One electron on the bare nuclei of C₄H₃NO₃ (SMILES O=[N+]([O-])c1ccoc1)

The 11 nuclei of C₄H₃NO₃ are fixed by this idealized Z-matrix, in bohr and degrees:
O1
N2 O1 2.35
O3 N2 2.35 O1 126
C4 N2 2.7 O1 117 O3 180
C5 C4 2.7 N2 128 O1 180
C6 C5 2.6 C4 106 N2 180
O7 C6 2.55 C5 111 C4 0
C8 O7 2.55 C6 107 C5 0
H9 C5 2.05 C4 128 N2 0
H10 C6 2.05 C5 134 C4 180
H11 C8 2.05 C4 134 N2 0
One nonrelativistic electron in ℝ³ has H = −½Δ − Σ Zᵢ/rᵢ in atomic units. We enclose the deepest levels of this ion, C₄H₃NO₃⁵⁷⁺.

Bounds are rounded outwards (lower ones down, upper ones up). Percentages come from the printed numbers.

Near a nucleus Z, the other 10 attract by Φ + U₁ + U₂ + …, where the multipole Uₗ has the angular mean square (Mₗrˡ)²/(2l+1), so M₁ is the field. Its 1s level should be near e = −Z²/2 − Φ. Distances are shown rounded, but all sums use them unrounded.
O1: Φ = 7/2.35 + 8/4.19 + 6/4.31 + 6/6.88 + 6/8.49 + 8/7.83 + 6/5.34 + 1/7.93 + 1/10.5 + 1/5.42 ≈ 10.411, so e ≈ −42.411. The fields, 1.3 from N2, 0.46 from O3, 0.32 from C4, 0.21 from C8 and 6 more, combine to M₁ = 2.35; M₂ = 0.670 and M₃ = 0.243.
N2: Φ = 2×8/2.35 + 6/2.7 + 6/4.85 + 6/6.87 + 8/6.87 + 6/4.76 + 1/5.65 + 1/8.87 + 1/5.71 ≈ 14.029, so e ≈ −38.529. The fields, 1.4 from O1, 1.4 from O3, 0.82 from C4, 0.26 from C8 and 6 more, combine to M₁ = 0.321; M₂ = 0.893 and M₃ = 0.509.
O3: Φ = 8/4.19 + 7/2.35 + 6/4.31 + 6/5.43 + 6/7.90 + 8/8.54 + 6/6.79 + 1/5.33 + 1/9.71 + 1/7.99 ≈ 10.382, so e ≈ −42.382. The fields, 1.3 from N2, 0.46 from O1, 0.32 from C4, 0.20 from C5 and 6 more, combine to M₁ = 2.35; M₂ = 0.672 and M₃ = 0.243.
C4: Φ = 2×8/4.31 + 7/2.7 + 6/2.7 + 6/4.23 + 8/4.26 + 6/2.63 + 1/4.28 + 1/6.27 + 1/4.31 ≈ 14.732, so e ≈ −32.732. The fields, 0.96 from N2, 0.87 from C8, 0.82 from C5, 0.44 from O7 and 6 more, combine to M₁ = 0.142; M₂ = 0.794 and M₃ = 0.264.
C5: Φ = 8/6.88 + 7/4.85 + 8/5.43 + 6/2.7 + 6/2.6 + 8/4.24 + 6/4.23 + 1/2.05 + 1/4.29 + 1/6.26 ≈ 12.794, so e ≈ −30.794. The fields, 0.89 from C6, 0.82 from C4, 0.44 from O7, 0.34 from C8 and 6 more, combine to M₁ = 1.72; M₂ = 0.552 and M₃ = 0.226.
C6: Φ = 8/8.49 + 7/6.87 + 8/7.90 + 6/4.23 + 6/2.6 + 8/2.55 + 6/4.10 + 1/4.15 + 1/2.05 + 1/5.98 ≈ 12.196, so e ≈ −30.196. The fields, 1.2 from O7, 0.89 from C5, 0.36 from C8, 0.33 from C4 and 6 more, combine to M₁ = 2.00; M₂ = 0.591 and M₃ = 0.291.
O7: Φ = 8/7.83 + 7/6.87 + 8/8.54 + 6/4.26 + 6/4.24 + 2×6/2.55 + 1/6.21 + 2×1/3.89 ≈ 11.180, so e ≈ −43.180. The fields, 0.92 from C6, 0.92 from C8, 0.33 from C5, 0.33 from C4 and 6 more, combine to M₁ = 2.11; M₂ = 0.492 and M₃ = 0.236.
C8: Φ = 8/5.34 + 7/4.76 + 8/6.79 + 6/2.63 + 6/4.23 + 6/4.10 + 8/2.55 + 1/6.23 + 1/5.98 + 1/2.05 ≈ 13.265, so e ≈ −31.265. The fields, 1.2 from O7, 0.87 from C4, 0.36 from C6, 0.34 from C5 and 6 more, combine to M₁ = 1.72; M₂ = 0.647 and M₃ = 0.287.

Cutting space into disjoint balls and their exterior, with Neumann conditions, lowers every level. For a nucleus alone in a ball of radius d, the slopes of hydrogen's regular s and p solutions at Zd give floors, in units of Z²: O (d = 0.7) has its first two levels above −0.503×64 and −0.181×64; N (d = 0.8) has its first two levels above −0.503×49 and −0.181×49; C (d = 0.9) has its first two levels above −0.504×36 and −0.183×36; H (d = 0.6) has no level under −2.557. In N2's ball the others attract by at most Σ Z/(distance − 0.8) ≈ 2×8/1.55 + 6/1.9 + 6/4.05 + 6/6.07 + 8/6.07 + 6/3.96 + 1/4.85 + 1/8.07 + 1/4.91, which rounds up to 19.4. The exterior's potential is harmonic, so it is lowest on some ball's surface. For each ball, here are that attraction, the floors under its first two levels, and the floor under the potential on its surface.
ball | others | first | second | surface
O1 | 12.9 | −45.1 | −24.5 | −24.4
N2 | 19.4 | −44.1 | −28.3 | −28.2
O3 | 12.8 | −45.0 | −24.4 | −24.3
C4 | 20.4 | −38.6 | −27.0 | −27.1
C5 | 17.3 | −35.5 | −23.9 | −24.0
C6 | 16.8 | −35.0 | −23.4 | −23.5
O7 | 14.0 | −46.2 | −25.6 | −25.5
C8 | 18.3 | −36.5 | −24.9 | −25.0
H11 (the worst H) | 14.8 | −17.4 | – | −16.5
So at most 8 levels lie under ρ = −28.3, set by N2's second level, and the ground energy is at least −46.2, against −1682 for the united atom.

With that count, Temple's lower bound lies about σ²/(−28.3 − e) under the energy of a trial function with variance σ². A plain 1s has σ² ≈ M₁²/Z² + 9M₂²/2Z⁴ + 45M₃²/Z⁶. The factor 1 + Σ Uₗ(1/(lZ²) + r/((l+1)Z)), over l ≤ L, cancels those multipoles and gains about 9M₁²/4Z⁴ + 15M₂²/2Z⁶ + 525M₃²/8Z⁸.
O1: σ² ≈ 2.35²/64 + 0.670²/910 + 0.243²/5825 ≈ 0.087, and with every remainder bounded it is at most 0.087, costing 0.087/14.1 = 0.0062. Polarizing gains 0.0030 + 1.3×10⁻⁵ + 2.3×10⁻⁷, and leaves σ² ≤ 0.00081, 8.9×10⁻⁵, 7.3×10⁻⁵ for L = 1, 2, 3.
N2: σ² ≈ 0.321²/49 + 0.893²/534 + 0.509²/2614 ≈ 0.0037, and with every remainder bounded it is at most 0.0038, costing 0.0038/10.2 = 0.00037. Polarizing gains 9.7×10⁻⁵ + 5.1×10⁻⁵ + 2.9×10⁻⁶, and leaves σ² ≤ 0.0017, 0.00012, 5.9×10⁻⁶ for L = 1, 2, 3.
O3: σ² ≈ 2.35²/64 + 0.672²/910 + 0.243²/5825 ≈ 0.087, and with every remainder bounded it is at most 0.087, costing 0.087/14.1 = 0.0062. Polarizing gains 0.0030 + 1.3×10⁻⁵ + 2.3×10⁻⁷, and leaves σ² ≤ 0.00082, 9.0×10⁻⁵, 7.3×10⁻⁵ for L = 1, 2, 3.
C4: σ² ≈ 0.142²/36 + 0.794²/288 + 0.264²/1037 ≈ 0.0028, and with every remainder bounded it is at most 0.0029, costing 0.0029/4.43 = 0.00065. Polarizing gains 3.5×10⁻⁵ + 0.00010 + 2.7×10⁻⁶, and leaves σ² ≤ 0.0024, 8.5×10⁻⁵, 8.6×10⁻⁶ for L = 1, 2, 3.
C5: σ² ≈ 1.72²/36 + 0.552²/288 + 0.226²/1037 ≈ 0.083, and with every remainder bounded it is at most 0.084, costing 0.084/2.49 = 0.034. Polarizing gains 0.0051 + 4.9×10⁻⁵ + 2.0×10⁻⁶, and leaves σ² ≤ 0.0017, 0.00030, 0.00024 for L = 1, 2, 3.
C6: σ² ≈ 2.00²/36 + 0.591²/288 + 0.291²/1037 ≈ 0.11, and with every remainder bounded it is at most 0.12, costing 0.12/1.90 = 0.063. Polarizing gains 0.0069 + 5.6×10⁻⁵ + 3.3×10⁻⁶, and leaves σ² ≤ 0.0022, 0.00053, 0.00042 for L = 1, 2, 3.
O7: σ² ≈ 2.11²/64 + 0.492²/910 + 0.236²/5825 ≈ 0.070, and with every remainder bounded it is at most 0.070, costing 0.070/14.9 = 0.0047. Polarizing gains 0.0024 + 6.9×10⁻⁶ + 2.2×10⁻⁷, and leaves σ² ≤ 0.00038, 5.7×10⁻⁵, 4.5×10⁻⁵ for L = 1, 2, 3.
C8: σ² ≈ 1.72²/36 + 0.647²/288 + 0.287²/1037 ≈ 0.084, and with every remainder bounded it is at most 0.084, costing 0.084/2.97 = 0.028. Polarizing gains 0.0051 + 6.7×10⁻⁵ + 3.2×10⁻⁶, and leaves σ² ≤ 0.0021, 0.00035, 0.00024 for L = 1, 2, 3.

Lehmann's method treats the 8 functions together: if (H−λ)(H−ρ) is negative on the span of m of them, m levels lie between λ and ρ. Terms between sites are bounded by Cauchy–Schwarz. This and Ritz's upper bounds take 1.1 s of interval arithmetic. The table has each level's enclosure without polarization, its widths before rounding as L grows, and the best enclosure.
level | near | L=0 | widths at L=1, 2, 3 | best | width/Φ
1 | O7 | [−43.1843, −43.1795] | 2×10⁻⁵, 3×10⁻⁶, 3×10⁻⁶ | [−43.181971, −43.181967] | 4×10⁻⁵%
2 | O1 | [−42.4175, −42.4113] | 6×10⁻⁵, 6×10⁻⁶, 5×10⁻⁶ | [−42.414382, −42.414377] | 5×10⁻⁵%
3 | O3 | [−42.3881, −42.3819] | 6×10⁻⁵, 6×10⁻⁶, 5×10⁻⁶ | [−42.384968, −42.384963] | 5×10⁻⁵%
4 | N2 | [−38.52898, −38.52861] | 0.0002, 1×10⁻⁵, 6×10⁻⁷ | [−38.5287615, −38.5287608] | 5×10⁻⁶%
5 | C4 | [−32.73240, −32.73174] | 0.0005, 2×10⁻⁵, 2×10⁻⁶ | [−32.731890, −32.731887] | 2×10⁻⁵%
6 | C8 | [−31.294, −31.264] | 0.0007, 0.0001, 7×10⁻⁵ | [−31.27022, −31.27014] | 0.0006%
7 | C5 | [−30.828, −30.793] | 0.0006, 0.0001, 8×10⁻⁵ | [−30.79921, −30.79911] | 0.0008%
8 | C6 | [−30.257, −30.196] | 0.001, 0.0003, 0.0002 | [−30.2038, −30.2035] | 0.002%

The O levels spread over at least 0.796, from O7 up to O3. The C levels spread over at least 2.52, from C4 up to C6. To more digits C6's e is in [−30.1964892, −30.1964891], so level 8 lies between 0.00701 and 0.00732 below it. The balls' −46.2 was 7.0% too low.